Choosing moments to bound the energy of benzimidazole in the Pariser–Parr–Pople model

The molecule is C₇H₆N₂, with the SMILES c1ccc2[nH]cnc2c1. Its nine heavy atoms, numbered in that order, have one π orbital each, and the 10 bonds are 1–2–…–9, 1–9 and 4–8. The Hamiltonian is H = −t Σ hᵢⱼ + Σ εᵢnᵢ + U Σ nᵢ↑nᵢ↓ + Σ Vᵢⱼ(nᵢ − zᵢ)(nⱼ − zⱼ), where hᵢⱼ = Σσ (c†ᵢσ cⱼσ + h.c.) hops along a bond. Here t = 2.4 eV and U = 11.26 eV. The site energy εᵢ is −10 eV on nitrogen 5, −2 eV on nitrogen 7, and 0 elsewhere. The core charge zᵢ is 2 on atom 5, and 1 elsewhere. The geometry is idealized as flat, with bonds of 1.4 Å and regular rings. The last sum has each pair of atoms once. At r Å apart, Vᵢⱼ is Ohno's form U/√(1 + (Ur/14.4)²) rounded to 0.01 eV, which at the shortest distances gives 7.59 eV at 1.40 Å, 5.54 eV at 2.265 Å and 5.25 eV at 2.425 Å.

E₀ is the lowest energy of this finite lattice model with 10 π electrons. Which of nine families of constraints raise a lower bound on it most?

Bounds are rounded outwards (lower ones down, upper ones up), and in the table of candidates, shares between 1.5% and 2% are rounded down. Unless stated otherwise, gaps and percentages come from the printed numbers.

The Hückel levels are −11.142, −5.182, −3.941, −2.245, −1.848, 1.702, 2.575, 3.035 and 5.047 eV, so 10 free electrons close a shell below a gap of 3.550 eV, at a total of −48.72 eV. With the interaction, the best determinant found gives E₀ ≤ −31.2093 eV, and a Lanczos vector of spin 0 over 15,876 determinants gives E₀ ≤ −32.2815 eV. Their difference, 1.0722 eV, serves as the correlation energy.

A ground state makes the matrix ⟨A†B⟩ positive semidefinite for A, B in any list of operators, and has ⟨A†(Σnᵢ − 10)⟩ = 0, so the least ⟨H⟩ under these conditions is a lower bound. The first list has 1, cᵢσ, nᵢ, nᵢ↑nᵢ↓, cᵢ↑cᵢ↓, the spins Sᵢ and their adjoints. Averaging over spin rotations leaves 270 unknown moments, and the bound is −39.0178 eV. No state has the optimal moments found. They make atom 1 empty, single and double with probabilities p₀ = 0.000, p₁ = 0.996 and p₂ = 0.004, for which Cauchy–Schwarz limits √(⟨h₁₂⟩² + ⟨h₁₉⟩²) to √(8p₁)(√p₀ + √p₂) = 0.18, yet they have √(1.216² + 1.446²) = 1.89.

At atom 4 the equations of motion are
  [c₄↑, H] = −2.4c₃↑ − 2.4c₅↑ − 2.4c₈↑ + 11.26n₄↓c₄↑ + φc₄↑,
  [n₄↓c₄↑, H] = 11.26n₄↓c₄↑ + φn₄↓c₄↑ − 2.4(n₄↓c₃↑ − S⁻₄c₃↓ + c†₃↓c₄↑c₄↓) − 2.4(n₄↓c₅↑ − S⁻₄c₅↓ + c†₅↓c₄↑c₄↓) − 2.4(n₄↓c₈↑ − S⁻₄c₈↓ + c†₈↓c₄↑c₄↓),
where φ = 7.59(n₃ − 1) + 7.59(n₅ − 2) + 7.59(n₈ − 1) + 5.54(n₆ − 1) + … is the potential of the other atoms.
They suggest some of these nine candidates, each taken together with adjoints, spin-rotated images and i ↔ j:
- Hubbard operators: nᵢ↓cᵢ↑ on the 9 atoms
- bond hops: c†ᵢσ cⱼσ′ on the 10 bonds
- bond pairs: cᵢσ cⱼσ′ on the 10 bonds
- spin-dressed electrons: Sᶻᵢcⱼ↑ + S⁻ᵢcⱼ↓ on the 10 bonds
- charge-dressed electrons: nᵢcⱼ↑ on the 10 bonds
- spin twists: Sᵢ×Sⱼ on the 10 bonds
- assisted hops: Σσ (nᵢ,−σ − ½)c†ᵢσ cⱼσ on the 10 bonds
- distant spin dressings: Sᶻᵢcₖ↑ + S⁻ᵢcₖ↓ on the 13 pairs i, k two bonds apart
- two-site density matrices: ρ ⪰ 0 on the 10 bonds

Each round tries every candidate left. The table gives the share of the remaining gap that it closes, and the best is kept. A row ends when its family is kept, and too large means over 3500 moments. We stop after six rounds. Figures for sets whose bounds aren't printed use unrounded values.

candidate | round 1 | round 2 | round 3 | round 4 | round 5 | round 6
Hubbard operators | 44% | 14% | 8% | 41%
bond hops | 79%
bond pairs | 23% | 6% | 16% | 21% | 2% | 3%
spin-dressed electrons | 0% | 15%
charge-dressed electrons | 29% | 13% | 21%
spin twists | 0% | <0.1% | 0.3% | 0.4% | 0.5% | 0.2%
assisted hops | 23% | 12% | 13% | 15% | 9% | too large
distant spin dressings | 0% | 4% | 2% | 5% | 12%
two-site density matrices | 19% | 1% | 8% | 4% | 1% | 1.8%

round | added | moments | largest block | seconds for the kept set | E₀ ≥ | gap/correlation energy
1 | bond hops | 667 | 38 | 0.8 | −33.6787 | 130%
2 | spin-dressed electrons | 945 | 38 | 1.0 | −33.4658 | 110%
3 | charge-dressed electrons | 1482 | 49 | 3.5 | −33.2150 | 87%
4 | Hubbard operators | 1840 | 58 | 5.3 | −32.8294 | 51%
5 | distant spin dressings | 3047 | 84 | 17 | −32.7653 | 45%
6 | bond pairs | 3181 | 84 | 17 | −32.7531 | 44%

The Hubbard operators work together with the charge-dressed electrons: they raise the bound by 0.090 eV in round 3, but by 0.3856 eV in round 4. Once the bond hops are in, the gain from Hubbard operators falls from 2.978 eV to 0.190 eV. Leaving one family out of the final set multiplies its gap by 2.0 (bond hops), 1.26 (spin-dressed electrons), 1.93 (charge-dressed electrons), 1.46 (Hubbard operators), 1.13 (distant spin dressings) and 1.03 (bond pairs).

Here are some uncertified moments of the optima found, beside the trial state's. Some spin correlations are left out.

moment | round 1 | round 2 | round 6 | trial state
⟨n₁⟩ | 1.012 | 1.014 | 1.016 | 1.015
⟨n₂⟩ | 1.024 | 1.017 | 1.015 | 1.013
⟨n₃⟩ | 1.051 | 1.058 | 1.044 | 1.040
⟨n₄⟩ | 1.111 | 1.113 | 1.128 | 1.129
⟨n₅⟩ | 1.492 | 1.492 | 1.507 | 1.520
⟨n₁↑n₁↓⟩ | 0.184 | 0.193 | 0.197 | 0.209
⟨n₂↑n₂↓⟩ | 0.189 | 0.194 | 0.196 | 0.208
⟨n₃↑n₃↓⟩ | 0.195 | 0.216 | 0.211 | 0.218
⟨n₄↑n₄↓⟩ | 0.247 | 0.265 | 0.284 | 0.290
⟨n₅↑n₅↓⟩ | 0.522 | 0.523 | 0.544 | 0.559
⟨h₁₂⟩ | 1.206 | 1.178 | 1.158 | 1.149
⟨h₁₉⟩ | 1.347 | 1.367 | 1.374 | 1.415
⟨h₂₃⟩ | 1.334 | 1.357 | 1.367 | 1.411
⟨h₃₄⟩ | 1.141 | 1.121 | 1.089 | 1.059
⟨h₄₅⟩ | 0.962 | 0.949 | 0.908 | 0.887
⟨S₁·S₂⟩ | – | −0.196 | −0.199 | −0.180
⟨S₁·S₉⟩ | – | −0.259 | −0.276 | −0.273
⟨S₂·S₃⟩ | – | −0.256 | −0.273 | −0.271
⟨S₃·S₄⟩ | – | −0.159 | −0.163 | −0.148

The mean occupations per one-electron orbital, each rounded on its own, are:

level | round 1 | round 2 | round 6 | trial state
−11.142 | 1.837 | 1.837 | 1.846 | 1.854
−5.182 | 1.963 | 1.968 | 1.976 | 1.979
−3.941 | 1.980 | 1.967 | 1.970 | 1.971
−2.245 | 1.963 | 1.951 | 1.921 | 1.932
−1.848 | 1.951 | 1.947 | 1.902 | 1.919
1.702 | 0.151 | 0.152 | 0.179 | 0.162
2.575 | 0.108 | 0.107 | 0.121 | 0.106
3.035 | 0.042 | 0.051 | 0.058 | 0.050
5.047 | 0.007 | 0.020 | 0.027 | 0.026

With the multipliers checked in interval arithmetic, the families kept give −32.7531 ≤ E₀ ≤ −32.2815 eV.